Quantum Max Cut on a graph with 13 vertices and 19 edges

On 13 qubits, hᵢⱼ = (1 − SWAPᵢⱼ)/2 projects on a singlet. Bound the top eigenvalue λ of Σ hᵢⱼ over the 19 edges 1–2, 1–11, 2–3, 2–4, 2–5, 2–8, 2–9, 3–4, 5–6, 6–7, 6–11, 7–8, 7–11, 8–9, 9–10, 10–11, 11–12, 11–13, 12–13.

Bounds are rounded outwards (lower ones down, upper ones up). Percentages come from the printed bounds, and the share of λ that the matching achieves is rounded down.

Any state's score bounds λ from below. A maximum cut, {1,3,4,5,7,9,10,12,13} | {2,6,8,11}, misses 2–8, 3–4, 6–11, 9–10, 12–13, and scores 14/2 as a product state. Singlets on the matching 1–11, 2–3, 5–6, 7–8, 9–10, 12–13 leave 1/4 on the other edges, and score 6 + 13/4 = 9.25.

From above, a star of d edges has Σh ≤ (d+1)/2, so the positive parts of 2⟨h⟩ − 1 form a fractional matching. Its dual, yᵢ + yⱼ ≥ 1 with y = 1/2 on every vertex, gives λ ≤ (19 + 6.5)/2 = 12.75.

Squares of Hermitian operators are nonnegative, and expand by h² = h and {hᵢⱼ, hᵢₖ} = (hᵢⱼ + hᵢₖ − hⱼₖ)/2. Images are under the 8 symmetries generated by (12 13), (3 4) and (2 11)(3 12)(4 13)(5 10)(6 9)(7 8).
  (3 − 2(h₁,₂ + h₁,₁₁))² = 9 − 6(h₁,₂ + h₁,₁₁) − 2h₂,₁₁, weight 12
  (8 − 4h₁,₂ − 3(h₂,₅ + h₂,₈ + h₂,₉))² = 64 − 30h₁,₂ − 24(h₂,₅ + h₂,₈ + h₂,₉) − 6(h₁,₅ + h₁,₈ + h₁,₉) − 4.5(h₅,₈ + h₅,₉ + h₈,₉), weight 5, 2 images
  (3 − 2(h₂,₅ + h₅,₆))² = 9 − 6(h₂,₅ + h₅,₆) − 2h₂,₆, weight 17, 2 images
  (10 − 4h₂,₈ − 6h₇,₈ − 5h₈,₉)² = 100 − 42h₂,₈ − 57h₇,₈ − 50h₈,₉ − 12h₂,₇ − 10h₂,₉ − 15h₇,₉, weight 2, 2 images
  (8 − 3h₂,₉ − 4h₈,₉ − 5h₉,₁₀)² = 64 − 25.5h₂,₉ − 32h₈,₉ − 37.5h₉,₁₀ − 6h₂,₈ − 7.5h₂,₁₀ − 10h₈,₁₀, weight 3, 2 images
  (3 − 2(h₂,₃ + h₂,₄ + h₃,₄))² = 9 − 6(h₂,₃ + h₂,₄ + h₃,₄), weight 37, 2 images
The weighted sum is ≥ 0, with constant 12×9 + 2×5×64 + 2×17×9 + 2×2×100 + 2×3×64 + 2×37×9 = 2504. Dropping non-edges, each coefficient of −h should reach 222:
  1–2, 1–11: 12×6 + 5×30 = 222
  2–3, 2–4, 11–12, 11–13: 37×6 = 222
  2–5, 10–11: 5×24 + 17×6 = 222
  2–8, 7–11: 5×24 + 2×42 + 3×6 = 222
  2–9, 6–11: 5×24 + 2×10 + 3×25.5 = 216.5, short by 5.5 each
  3–4, 12–13: 37×6 = 222
  5–6, 9–10: 17×6 + 3×37.5 = 214.5, short by 7.5 each
  6–7, 8–9: 5×4.5 + 2×50 + 3×32 = 218.5, short by 3.5 each
  7–8: 2×2×57 = 228
Since h ≤ 1, λ ≤ (2504 + 33)/222 < 11.4280.

Diagonalization certifies 10.22129 ≤ λ ≤ 10.22130. Measured from the lower end, the stars are 25% off and these squares 12%. At level k of a hierarchy, a semidefinite program finds the best sum of squares of degree-k polynomials in Paulis or swaps:
  Pauli level 1 (31 moments): λ ≤ 13.3833, 31% off
  swap level 1 (633 moments, 0.2 s): λ ≤ 10.6253, 4.0% off
  Pauli level 2 (633 moments, 0.6 s): λ ≤ 10.3678, 1.4% off
  swap level 1 plus products of two edges (2389 moments, 6 s): λ ≤ 10.22130, <0.001% off

Uncertified ⟨h⟩ at swap level 1 (in brackets, the top eigenstate), for one edge of each symmetry class: 0.65 (0.58) on 1–2, 0.25 (0.25) on 2–3, 0.57 (0.73) on 2–5, 0.44 (0.24) on 2–8, 0.47 (0.48) on 2–9, 1.00 (1.00) on 3–4, 0.78 (0.57) on 5–6, 0.51 (0.64) on 6–7, 0.79 (0.74) on 7–8. The relaxation puts 12.204 on the 36 pairs within {1,2,5…11}, where a total spin ≥ 1/2 allows (9 − 1)(9 + 3)/8 = 12. That constraint alone gives 10.5700, closing 14% of the gap. Summed before rounding, the relaxation puts 3.122 on 1–2, 1–11, 2–5, 5–6, 6–11, whose top eigenvalue is ≈ 3.118. That constraint with its symmetry images gains almost nothing.

Total spin 13/2 scores 0. For each lower total spin S, the top eigenvalue, and its bound from swap level 1 with ⟨hS²⟩ = S(S+1)⟨h⟩ imposed:
  S = 11/2, irrep [12,1], dimension 13 − 1 = 12: x/2 ≈ 3.596, where x² − 9x + 13 = 0; bound 3.613
  S = 9/2, irrep [11,2], dimension 78 − 13 = 65: 7.075; bound 7.103
  S = 7/2, irrep [10,3], dimension 286 − 78 = 208: 8.374; bound 8.583
  S = 5/2, irrep [9,4], dimension 715 − 286 = 429: 9.259; bound 9.653
  S = 3/2, irrep [8,5], dimension 1287 − 715 = 572: 9.738; bound 10.308
  S = 1/2, irrep [7,6], dimension 1716 − 1287 = 429: 10.221; bound 10.613
Only S = 1/2 and 3/2 have bounds reaching λ.

By the printed squares alone, the matching achieves 9.25/11.4280 ≥ 80.9% of λ.